Testing whether energies add for a three-term power-law potential in two dimensions

(a) A particle in two dimensions has H = −∇² + V with V = r³/4 − r − 6/r (ħ²/2m = 1). E₀ is its lowest energy with angular momentum ℓ = 3. Writing ψ = r³e^(3iθ)f(r) makes f a radial function in 8 dimensions, with ∇²f = f″ + 7f′/r and weight r⁷. Let e₁ and e₂ be the corresponding energies with V replaced by V₁ = −6/r and by V₂ = r³/4 − r. Prove or refute the claim E₀ ≥ e₁ + e₂.
(b) As in (a), with V = r³/4 − 2r − 6/r, V₁ = r³/8 − 2r and V₂ = r³/8 − 6/r.
(c) As in (a), with V = r³/4 − 9r − 6/r and V₂ = r³/4 − 9r.

Bounds are rounded outwards (lower ones down, upper ones up). Percentages and bounds on e₁ + e₂ come from the rounded numbers as printed.

(a) Adding the two Hamiltonians counts the kinetic energy twice, so the claim is not automatic. For real W(r), integrating ‖f′ + Wf‖² by parts gives H = A†A + U, with A = d/dr + W and U = V + div W − W², where div W = W′ + 7W/r (it is enough to treat f that vanish near r = 0). As A†A ≥ 0, H ≥ inf U, and a number lies under U if the difference can be written with no negative term.

For V₁. With W = a, U = −a² + (7a − 6)/r, and inf U is largest near a = 0.857. For W = 6/7,
  div W = 6/r and W² = 36/49
  U = −36/49
so e₁ ≥ −36/49 > −0.74.

For V₂. With W = ar, U = r³/4 − a²r² − r + 8a, and inf U is largest near a = 0.789. For W = 3r/4,
  div W = 6 and W² = 9r²/16
  U = r³/4 − 9r²/16 − r + 6
  U − 11/3 = r³/4 − 9r²/16 − r + 7/3 = (r − 2)²(r/4 + 1/4) + (3/16)(r − 8/3)² ≥ 0
so e₂ ≥ 11/3 > 3.66.

For V. The state f = e^(−a²r²/2) has ⟨rⁿ⁺²⟩/⟨rⁿ⟩ = (n + 8)/(2a²) and ⟨r⟩ = 35√π/(32a), and kinetic energy 4a². So ⟨H⟩ = 4a² + 315√π/(256a³) − 35√π/(32a) − 15√π·a/8, which has a minimum near a = 0.998, and a = 1 gives E₀ ≤ 4 + 315√π/256 − 35√π/32 − 15√π/8 = 4 − 445√π/256 < 0.92.

So E₀ ≤ 0.92 < 2.92 ≤ e₁ + e₂, and the claim is false. Numerically (uncertified) e₁ ≈ −0.735, e₂ ≈ 4.052 and E₀ ≈ 0.913, so the sum is off by 60% of the kinetic energy (3.99).

(b) For V₁. With W = ar, U = r³/8 − a²r² − 2r + 8a, and inf U is largest near a = 0.461. For W = r/2,
  div W = 4 and W² = r²/4
  U = r³/8 − r²/4 − 2r + 4
  U + 1 = r³/8 − r²/4 − 2r + 5 = (r − 3)²(r/8 + 15/32) + (1/32)(r − 5)² ≥ 0
so e₁ ≥ −1.

For V₂. With W = a, U = r³/8 − a² + (7a − 6)/r, and inf U is largest near a = 1.74. For W = 2,
  div W = 14/r and W² = 4
  U = r³/8 − 4 + 8/r
  r(U − 12/13) = r⁴/8 − 64r/13 + 8 = (r − 2)²(r²/8 + r/2 + 3/26) + (18/13)(r − 7/3)² ≥ 0
so e₂ ≥ 12/13 > 0.92.

For V. The state f = e^(−a²r²/2) has ⟨rⁿ⁺²⟩/⟨rⁿ⟩ = (n + 8)/(2a²) and ⟨r⟩ = 35√π/(32a), and kinetic energy 4a². So ⟨H⟩ = 4a² + 315√π/(256a³) − 35√π/(16a) − 15√π·a/8, which has a minimum near a = 0.934, and a = 9/10 gives E₀ ≤ 81/25 + 4375√π/2592 − 175√π/72 − 27√π/16 < −1.06.

So E₀ ≤ −1.06 < −0.08 ≤ e₁ + e₂, and the claim is false. Numerically (uncertified) e₁ ≈ −0.466, e₂ ≈ 1.709 and E₀ ≈ −1.094, so the sum is off by 67% of the kinetic energy (3.49).

(c) For V₁. With W = a, U = −a² + (7a − 6)/r, and inf U is largest near a = 0.857. For W = 6/7,
  div W = 6/r and W² = 36/49
  U = −36/49
so e₁ ≥ −36/49 > −0.74.

For V₂. With W = kr + b + a/r, U = r³/4 − k²r² − (2bk + 9)r − 2ak − b² + 8k + (7b − 2ab)/r + (6a − a²)/r², and inf U is largest near a = 5.60, b = −7.09 and k = 1.84. For W = 28r/15 − 36/5 + 86/(15r),
  div W = 224/15 − 252/(5r) + 172/(5r²) and W² = 784r²/225 − 672r/25 + 3296/45 − 2064/(25r) + 7396/(225r²)
  U = r³/4 − 784r²/225 + 447r/25 − 2624/45 + 804/(25r) + 344/(225r²)
  r²(U + 921/50) = r⁵/4 − 784r⁴/225 + 447r³/25 − 17951r²/450 + 804r/25 + 344/225 = (r − 8/3)²[(1/4)r(r − 968/225)² + 119r/50625 + 431/24705] + (19663/247050)(r − 668/159)² ≥ 0
so e₂ ≥ −921/50 = −18.42.

For V. Take f = φ = r¹⁶ e^(−6r), so that f′/φ = 16/r − 6. Averaging over the normalized φ², ⟨rⁿ⁺¹⟩/⟨rⁿ⟩ = (n + 40)/12, so ⟨1/r²⟩ = 24/247, ⟨1/r⟩ = 4/13, ⟨r⟩ = 10/3 and ⟨r³⟩ = 1435/36. Then
  kinetic = ⟨36 − 192/r + 256/r²⟩ = 36 − 768/13 + 6144/247 = 444/247
  potential = ⟨r³/4 − 9r − 6/r⟩ = 1435/144 − 30 − 24/13 = −40961/1872
and E₀ ≤ 444/247 − 40961/1872 < −20.08.

So E₀ ≤ −20.08 < −19.16 ≤ e₁ + e₂, and the claim is false. Numerically (uncertified) e₁ ≈ −0.735, e₂ ≈ −18.387 and E₀ ≈ −20.167, so the sum is off by 64% of the kinetic energy (1.63).